A moment bootstrap for the extended Hubbard model of poly(o-phenylene)

An infinite chain of C6H4 units is modelled by one π orbital on each of the sites A, B, C, D, E, F (carbon). Each cell's bonds, with the far end's cell offset in brackets, are of five types:
  α: A–B, with t = 2.4
  β: A–F, B–C, with t = 2.4
  γ: C–D, E–F, with t = 2.4
  δ: D–E, with t = 2.4
  ζ: B–A(1), with t = 2.2
Coordination numbers are 3 for A and B, and 2 for C, D, E and F.

  H = Σ_bonds [−t T_ij + V q_i q_j] + Σ_sites (U/2) q_i²,

with T_ij = Σ_σ (c†_iσ c_jσ + h.c.) and q_i = n_i − 1. Here V = 4 and U = 10. Energies are in eV. There is n = 1 electron per site, and e is the ground-state energy per site. Which families of operators raise the lower bound on e most?

Bounds on e are rounded outwards (lower ones down, upper ones up). Gaps and percentages come from the rounded bounds.

For any operators O_a, the matrix ⟨O_a† O_b⟩ is positive semidefinite. The expectation values (moments) of a ground state averaged over the symmetries of H, particle–hole included, obey this. So the least energy of all symmetric moments that do, and that have the given density, is a lower bound, which a sum of squares certifies. Sites are named by position, so B1 is site B of cell 1. The equations of motion
  [c↑(A1), H] = −2.2 c↑(B0) + 10(n↓(A1) − ½) c↑(A1) − 2.4 [c↑(B1) + c↑(F1)] + 4 [q(B0) + q(B1) + q(F1)] c↑(A1),
  [c↑(C0), H] = −2.4 [c↑(B0) + c↑(D0)] + 10(n↓(C0) − ½) c↑(C0) + 4 [q(B0) + q(D0)] c↑(C0),
  [c↑(D0), H] = −2.4 [c↑(C0) + c↑(E0)] + 10(n↓(D0) − ½) c↑(D0) + 4 [q(C0) + q(E0)] c↑(D0)
suggest which O to try.

Positive density matrices on single bonds, kept throughout, give e ≥ −5.3692. At that optimum the amplitudes g = ⟨c†_i↑ c_j↑⟩ around site A have Σg² = 3 × 0.4998² ≈ 0.749, above Pauli's limit ⟨n↑⟩(1 − ⟨n↑⟩) = 0.500 × 0.500 ≈ 0.250. Operators are taken from windows: those of radius 0 to 4, counted in bonds, around the site C0 hold 1, 3, 6, 10 and 15 sites. Taking as O every c_i and c†_i in the largest window gives −3.2966. That optimum has Σg² = 0.282² + 0.318² + 0.190² ≈ 0.217. The site is empty, spin up, spin down or doubly occupied with probabilities 0.063, 0.437, 0.437 and 0.063, for which Cauchy–Schwarz allows 0.437(√0.063 + √0.063)² ≈ 0.110, so no state has these moments. Adding b_iσ = (2n_i,−σ − 1)c_iσ gives −3.1775. With windows of radius 0, 1, 2, 3 and 4 this bound is −5.3692, −4.4325, −3.2422, −3.2005 and −3.1775.

Upper bounds come from trial states. Uncorrelated sites, filled at random so as to minimize just the on-site terms, have energy 0. A Hartree–Fock state (local spins up to 0.26, hardly any net spin) gives e ≤ −1.7474. Matrix-product states of bond dimension 16, 40 and 100 give e ≤ −1.9975, −2.0454 and −2.0499. A gap is the distance from a lower bound to −2.0499, relative to the energy 2.0499 gained over the uncorrelated sites.

Each round now tries every remaining family and keeps the best. One-site operators fill the window of radius 3, and the others that of radius 2, which has 5 bonds. Here a pair i, j is a bond; a triple i, j, k is any three connected sites; l is two bonds from i; ñ_i = n_i − 1; S is the spin. Adjoints and all spin components are included. The 3-site ρ is the density matrix of the sites A0 E0 F0, C0 D0 E0, A0 B0 C0, B0 C0 A1 and A0 B0 A1. A ground state also has ⟨[H, O]⟩ = 0, which is tried for number-conserving O of low degree whose equation needs no new moments. Trials above a size limit were skipped. Each entry is the rise of the rounded lower bound, in percent of the distance 1.1276 from −3.1775 to the upper bound, and 0 stands for anything under 0.05.
family | new moments at first | round 1 | round 2 | round 3 | round 4 | round 5 | round 6
{n_i, n_i², S_i, c†_i c_j} | 133 | 68.2 | 6.0 | 0.3 | 1.4 | 0 | 0
{c_i c_i, c_i c_j} | 42 | 0 | 0 | 0 | 0.3 | 0 | 0
ñ_i c_j | 119 | 70.6 | kept | kept | kept | kept | kept
S_i c_j | 128 | 22.7 | 6.5 | 3.5 | 4.4 | kept | kept
c†_i c_j c_j | 114 | 5.2 | 2.7 | 2.4 | 1.9 | 1.0 | kept
ñ_i ñ_j | 15 | 0 | 0 | 0 | 0 | 0 | 0
{c†_i b_j, b†_i b_j} | 132 | 0 | 0 | 0 | 0 | 0 | 0
S_i b_j | 128 | 23.0 | 4.1 | 4.0 | 2.5 | 0.8 | not tried
c†_i c_j c_k | 447 | 10.8 | 8.2 | 4.3 | kept | kept | kept
c_i c_j c_k | 46 | 0 | 0 | 0 | 1.3 | 0 | 0
ñ_i c_l | 147 | 0 | 10.0 | kept | kept | kept | kept
S_i c_l | 166 | 0 | 0.5 | 0.4 | 2.1 | 0.7 | not tried
3-site ρ | 190 | 50.7 | 5.9 | 1.5 | 1.8 | 0.3 | 0.1
⟨[H, O]⟩ = 0 | 0 | no equations | 0.5 | 0.1 | 1.5 | 0.5 | 0.4
Once ñ_i c_j is in, the gain from ñ_i c_l grows from 0% to 10.0%. Once c†_i c_j c_k is in, the gain from S_i c_l grows from 0.4% to 2.1%. Most of what {n_i, n_i², S_i, c†_i c_j} offered in round 1 is also supplied by ñ_i c_j. Most of what 3-site ρ offered in round 1 is also supplied by ñ_i c_j.

In the ladder each row adds to those above it. The last columns are some uncertified means at one optimum. Sums and limits use their unrounded values.
added | moments | largest matrix | seconds for this solve alone | lower bound | gap | q_i² on A and B | q_i² on C and F | q_i² on D and E | T_ij on β | T_ij on γ | Σg² | its Cauchy–Schwarz limit
bonds only | 33 | 4 | <0.1 | −5.3692 | 162% | 0.485 | 0.485 | 0.485 | 1.999 | 1.999 | 0.749 | 0.250
c_i | 52 | 15 | <0.1 | −3.2966 | 61% | 0.126 | 0.126 | 0.126 | 1.271 | 1.327 | 0.217 | 0.110
b_i | 113 | 30 | <0.1 | −3.1775 | 55% | 0.470 | 0.470 | 0.470 | 1.238 | 1.362 | 0.215 | 0.249
ñ_i c_j | 232 | 40 | 0.1 | −2.3815 | 16% | 0.442 | 0.369 | 0.359 | 1.056 | 1.212 | 0.179 | 0.247
ñ_i c_l | 400 | 52 | 0.3 | −2.2693 | 11% | 0.414 | 0.333 | 0.321 | 1.088 | 1.206 | 0.177 | 0.243
c†_i c_j c_k | 1017 | 82 | 2 | −2.2207 | 8.3% | 0.417 | 0.335 | 0.330 | 1.080 | 1.222 | 0.179 | 0.243
S_i c_j | 1213 | 92 | 2 | −2.1715 | 5.9% | 0.421 | 0.348 | 0.340 | 1.083 | 1.242 | 0.177 | 0.244
c†_i c_j c_j | 1397 | 102 | 3 | −2.1602 | 5.4% | 0.420 | 0.348 | 0.339 | 1.086 | 1.244 | 0.178 | 0.244
⟨[H, O]⟩ = 0 | 1397 | 102 | 3 | −2.1552 | 5.1% | 0.425 | 0.346 | 0.342 | 1.074 | 1.261 | 0.180 | 0.244
all the others at once | 2386 | 124 | 12 | −2.1392 | 4.4% | 0.425 | 0.353 | 0.350 | 1.070 | 1.271 | 0.182 | 0.244
A spin with three neighbours has Σ_j S_i·S_j ≥ −1.25. In the row 'c†_i c_j c_k', site A holds a spin with probability 0.582, which allows −0.728, yet the sum is −0.777. The later rows respect this to 0.01 at that site.

From the bound −2.1552 after round 6, leaving out ñ_i c_j costs 0.5725; c_i costs 0.1267; b_i costs 0.0555; c†_i c_j c_k costs 0.0473; S_i c_j costs 0.0370; ñ_i c_l costs 0.0244; c†_i c_j c_j costs 0.0105; ⟨[H, O]⟩ = 0 costs 0.0050.

The gap 0.0893 of the best bound splits among the terms of H by the difference of their uncertified means:
term | coefficient per site | mean in the bound | in the best trial state | part of the gap
q_i² on A and B | 5/3 | 0.42525 | 0.39368 | −0.0526
q_i² on C and F | 5/3 | 0.35276 | 0.35678 | 0.0067
q_i² on D and E | 5/3 | 0.35023 | 0.35246 | 0.0037
T_ij on α bonds | −0.4 | 1.08611 | 1.11837 | −0.0129
q_i q_j on α bonds | 2/3 | −0.23910 | −0.19475 | 0.0296
T_ij on β bonds | −0.8 | 1.07041 | 1.16531 | −0.0759
q_i q_j on β bonds | 4/3 | −0.20225 | −0.19410 | 0.0109
T_ij on γ bonds | −0.8 | 1.27143 | 1.22559 | 0.0367
q_i q_j on γ bonds | 4/3 | −0.21339 | −0.19535 | 0.0241
T_ij on δ bonds | −0.4 | 1.13570 | 1.19302 | −0.0229
q_i q_j on δ bonds | 2/3 | −0.18842 | −0.18895 | −0.0004
T_ij on ζ bonds | −11/30 | 0.77106 | 0.55778 | 0.0782
q_i q_j on ζ bonds | 2/3 | −0.20318 | −0.10693 | 0.0642
These approximate parts add up to 0.0894.

Result: −2.1392 ≤ e ≤ −2.0499 eV, a gap of 4.4%. The best mean-field energy found, −1.7474, is too high by 0.3025 to 0.3918.